Proving the ground-state spin of a linear bridge between two t₂g⁵ ions as the hopping varies

The cluster has eight orbitals and 14 electrons, with model parameters in eV:
- ion A: orbitals xz, yz and xy at ε = −7, with xy raised by 1; U = 3, J = 0.5
- ligand L: orbitals x and y at ε = 0; no interaction
- ion B: orbitals xz, yz and xy at ε = −7, with yz raised by 1; U = 3, J = 0.5
Each atom has Σ εᵢnᵢ + U Σ nᵢ↑nᵢ↓, plus Kanamori's (U − 5J/2)nᵢnⱼ − 2J Sᵢ·Sⱼ + J(c†ᵢ↑c†ᵢ↓cⱼ↓cⱼ↑ + h.c.) for each pair of its orbitals. The hopping −t Σσ (c†ᵢσ cⱼσ + h.c.) has t = 0.7 for A(xz)–L(x), A(yz)–L(y), B(xz)–L(x) and B(yz)–L(y).

Let H(λ) be this Hamiltonian with every hopping multiplied by λ. E(S) is the finite model's lowest energy with 14 electrons and total spin S. Which spin is lowest at each point of 2 ≤ λ ≤ 2.4?

Lower bounds are rounded down, intervals where the spin is proved are rounded inwards, and those that contain a crossing outwards. Percentages come from the printed intervals.

Values on a grid prove nothing in between, but each E is a minimum of functions linear in λ, and so is concave. It therefore lies above the chord through any two lower bounds, between their points, and below the straight line ⟨H(λ)⟩ of any one trial state, whose slope is that state's hopping energy per unit λ. The lower bounds below come from verified Cholesky factorizations (the numbers of multiplets are 36 for S = 0 and 28 for S = 1; 0.05 s in all), and the lines from the lowest state at each point, rounded upwards.

λ | E(0) ≥ | line above E(0) | E(1) ≥ | line above E(1)
2 | −28.4902 | −27.5226 − 0.4837λ | −28.5083 | −27.4842 − 0.5119λ
2.1 | −28.5396 | −27.4782 − 0.5054λ | −28.5607 | −27.4354 − 0.5358λ
2.142 | −28.5815 | −25.4767 − 1.4494λ | −28.5834 | −27.4146 − 0.5455λ
2.15 | −28.5931 | −25.4695 − 1.4527λ | −28.5877 | −27.4107 − 0.5474λ
2.4 | −28.9682 | −25.2609 − 1.5446λ | −28.8399 | −25.1923 − 1.5197λ

The lines above E(0) from λ = 2.15 and 2.4 meet at λ ≈ 2.26986, at a height of −28.7669. The rival chord, under E(1), is at −28.7086 there and clears both ends too, so S = 0 on that whole interval. Between λ = 2.4 and 2.15, the chord under E(1) minus the line −25.2609 − 1.5446λ above E(0) goes from 0.12804 to −0.00591, which gives S = 0 from 2.4 down to 2.162. The points were chosen one at a time, each near the middle of a long stretch that was still open. Using every interval's chords and the lines from its two ends, they decide this much:

point added | proved | share of the range left open
2 and 2.4 | S = 1 on (2, 2.026); S = 0 on (2.222, 2.4) | 49%
2.1 | S = 1 on (2, 2.123); S = 0 on (2.192, 2.4) | 17%
2.15 | S = 1 on (2, 2.1394); S = 0 on (2.1445, 2.4) | 1.3%
2.142 | S = 1 on (2, 2.1439); S = 0 on (2.1443, 2.4) | 0.10%

The triplet and the singlet cross somewhere in 2.1439 ≤ λ ≤ 2.1443. At λ = 2.142 their lines' slopes are −0.5455 and −1.4494, so raising λ favours the singlet.